TM gap above band 3 of a hexagonal photonic crystal of round rods, with plane group p31m

Light in the plane of an infinite crystal obeys −∇²E = (2πν)² εE, for the field perpendicular to the plane, where ν is 1 over the vacuum wavelength. The cell is spanned by two unit vectors 120° apart. With centres in fractional coordinates, ε = 9 in discs of radius 0.07 centred at (1/3, 2/3) and (2/3, 1/3); ε = 9 in discs of radius 0.14 centred at (0, 0.7), (0.3, 0.3) and (0.7, 0); and ε = 1 elsewhere. Bound max ν₃(k) and min ν₄(k) over the Brillouin zone.

Bounds, including that on |k|, are rounded outwards (lower ones down, upper ones up). So are the percentages that bound gap/midgap, which come from the printed bounds on ν.

Wave vectors are listed in the reciprocal basis, so exp(2πi G·r) is periodic for integers G = (h, j), and |G|² = (4/3)[h² + hj + j²]. The discs fill f = 2×π×0.07²/(√3/2) ≈ 0.03555 and 3×π×0.14²/(√3/2) ≈ 0.2133 of the cell. So ε has mean 2.991 and Fourier coefficients 8 × Σ f F S, where F = 2J₁(x)/x at x = 2π|G| × radius, and S is the mean of exp(−2πi G·r) over the centres. These are the first few, with each entry calculated from unrounded values:

G | G² | x | F | S | coefficient
(1, 0) | 4/3 | 0.51, 1.02 | 0.968, 0.876 | −0.5, 0.127 | 0.053
(1, 1) | 4 | 0.88, 1.76 | 0.906, 0.660 | 1, −0.476 + 0.830i | −0.278 + 0.935i
(2, 0) | 16/3 | 1.02, 2.03 | 0.876, 0.566 | −0.5, −0.206 | −0.323
(2, 1) | 28/3 | 1.34, 2.69 | 0.791, 0.332 | −0.5, −0.103 + 0.317i | −0.171 + 0.179i
(3, 0) | 12 | 1.52, 3.05 | 0.737, 0.211 | 1, 0.873 | 0.523
(2, 2) | 16 | 1.76, 3.52 | 0.660, 0.074 | 1, −0.436 − 0.709i | 0.133 − 0.089i
(3, 1) | 52/3 | 1.83, 3.66 | 0.636, 0.038 | −0.5, 0.270 − 0.196i | −0.073 − 0.013i

Write [g] for a function's matrix in the kept plane waves. Ritz's method, with [ε], gives upper bounds. By Cauchy–Schwarz, multiplication by a positive g is at least the operator that is [1/g]⁻¹ on those waves and 0 on the rest. Apply that to g = c − ε, with a constant c > 9. The omitted waves then decouple and see ε = c. So replacing [ε] by c − [1/g]⁻¹ gives lower bounds, so long as each omitted wave has |k + G|² ≥ cν².

Symmetry and time reversal leave 1/12 of the zone, a triangle with corners Γ = (0, 0), M = (1/2, 0) and K = (1/3, 1/3). There |k| ≤ 0.667, so c = (least omitted |G| − 0.667)²/0.74², rounded down, serves up to ν = 0.74. Where a coarse search puts the edges:

waves | next G² | c | ν₃ at Γ | ν₄ at M | time
13 | 16/3 | 4.92 | ≤ 0.518, no lower bound | ≤ 0.679, no lower bound | 3 ms
43 | 52/3 | 22.3 | [0.4834, 0.4933] | [0.610, 0.652] | 8 ms
121 | 48 | 71.5 | [0.4910, 0.4927] | [0.6362, 0.6403] | 46 ms
349 | 388/3 | 209 | [0.49217, 0.49248] | [0.63880, 0.63964] | 0.7 s

With 349 waves, the symmetry points and corners have:

k | vacuum ν² | ν₃ | ν₄
Γ | 0, 4/3 (×6) | [0.492, 0.493] | [0.667, 0.669]
M | 1/3 (×2), 1 (×2) | [0.463, 0.464] | [0.638, 0.640]
K | 4/9 (×3), 16/9 (×3) | [0.367, 0.368] | [0.687, 0.689]

The quadratic form is convex in k. So on a triangle, the top Ritz value in the centre's three lowest states is greatest at a corner, and bounds ν₃ from above. Five triangles give ν₃ ≤ 0.4992:

corners | its ν there
Γ, (1/8, 0), (1/12, 1/12) | 0.4992, 0.4879, 0.4858
(1/12, 1/12), (1/4, 0), (1/6, 1/6) | 0.4888, 0.4829, 0.4593
(1/8, 0), (1/4, 0), (1/12, 1/12) | 0.4880, 0.4782, 0.4856
(1/6, 1/6), M, K | 0.4656, 0.4912, 0.3839
(1/4, 0), M, (1/6, 1/6) | 0.4809, 0.4698, 0.4634

For ν₄, take the lower-bound form, replace it by its tangent in k at the centre, and add a large penalty, of rank three, on its own three lowest states there. The least eigenvalue is then at most ν₄², and concave in k, so it's least at a corner. Five triangles give ν₄ ≥ 0.6251:

corners | its ν there
Γ, (1/4, 0), (1/6, 1/6) | 0.6514, 0.6465, 0.6461
(1/6, 1/6), (1/3, 1/12), K | 0.6499, 0.6395, 0.6753
(1/4, 0), M, (1/6, 1/6) | 0.6464, 0.6251, 0.6475
(1/3, 1/12), (5/12, 1/6), K | 0.6368, 0.6572, 0.6800
(1/3, 1/12), M, (5/12, 1/6) | 0.6449, 0.6309, 0.6520

Now bisect the worst cell repeatedly, each half keeping its parent's bound if that is better.

triangles | max ν₃ ≤ | min ν₄ ≥ | gap/midgap ≥ | time
1 + 1 | 0.5758 | 0.6058 | 5.0% | 0.4 s
5 + 5 | 0.4992 | 0.6251 | 22.3% | 2.6 s
20 + 20 | 0.4925 | 0.6384 | 25.8% | 8.3 s
20 + 80 | 0.4925 | 0.6388 | 25.8% | 25 s

So 0.4925 < ν < 0.6388 has no TM mode. Conversely ν₃ ≥ 0.49217 at Γ and ν₄ ≤ 0.63964 at M, which encloses both edges and limits the ratio to 26.1%. Before rounding, the cutoff's uncertainty in those two levels makes up nearly all of the enclosures' combined width. Those two Ritz states hold 94% and 74% of their electric energy where ε = 9.

TE modes fill this gap: band 2 runs from below 0.469 at M to above 0.739 at Γ.

With 151 waves and other sizes:

radius | max ν₃ | min ν₄
0.055, 0.125 | [0.519, 0.522] | [0.707, 0.715]
0.065, 0.135 | [0.499, 0.502] | [0.658, 0.664]
0.075, 0.145 | [0.482, 0.485] | [0.613, 0.619]
0.085, 0.155 | [0.467, 0.469] | [0.574, 0.579]

Raising ε anywhere lowers every frequency, so 0.522 < ν < 0.574 stays free of TM modes even if each radius errs independently by up to 0.015.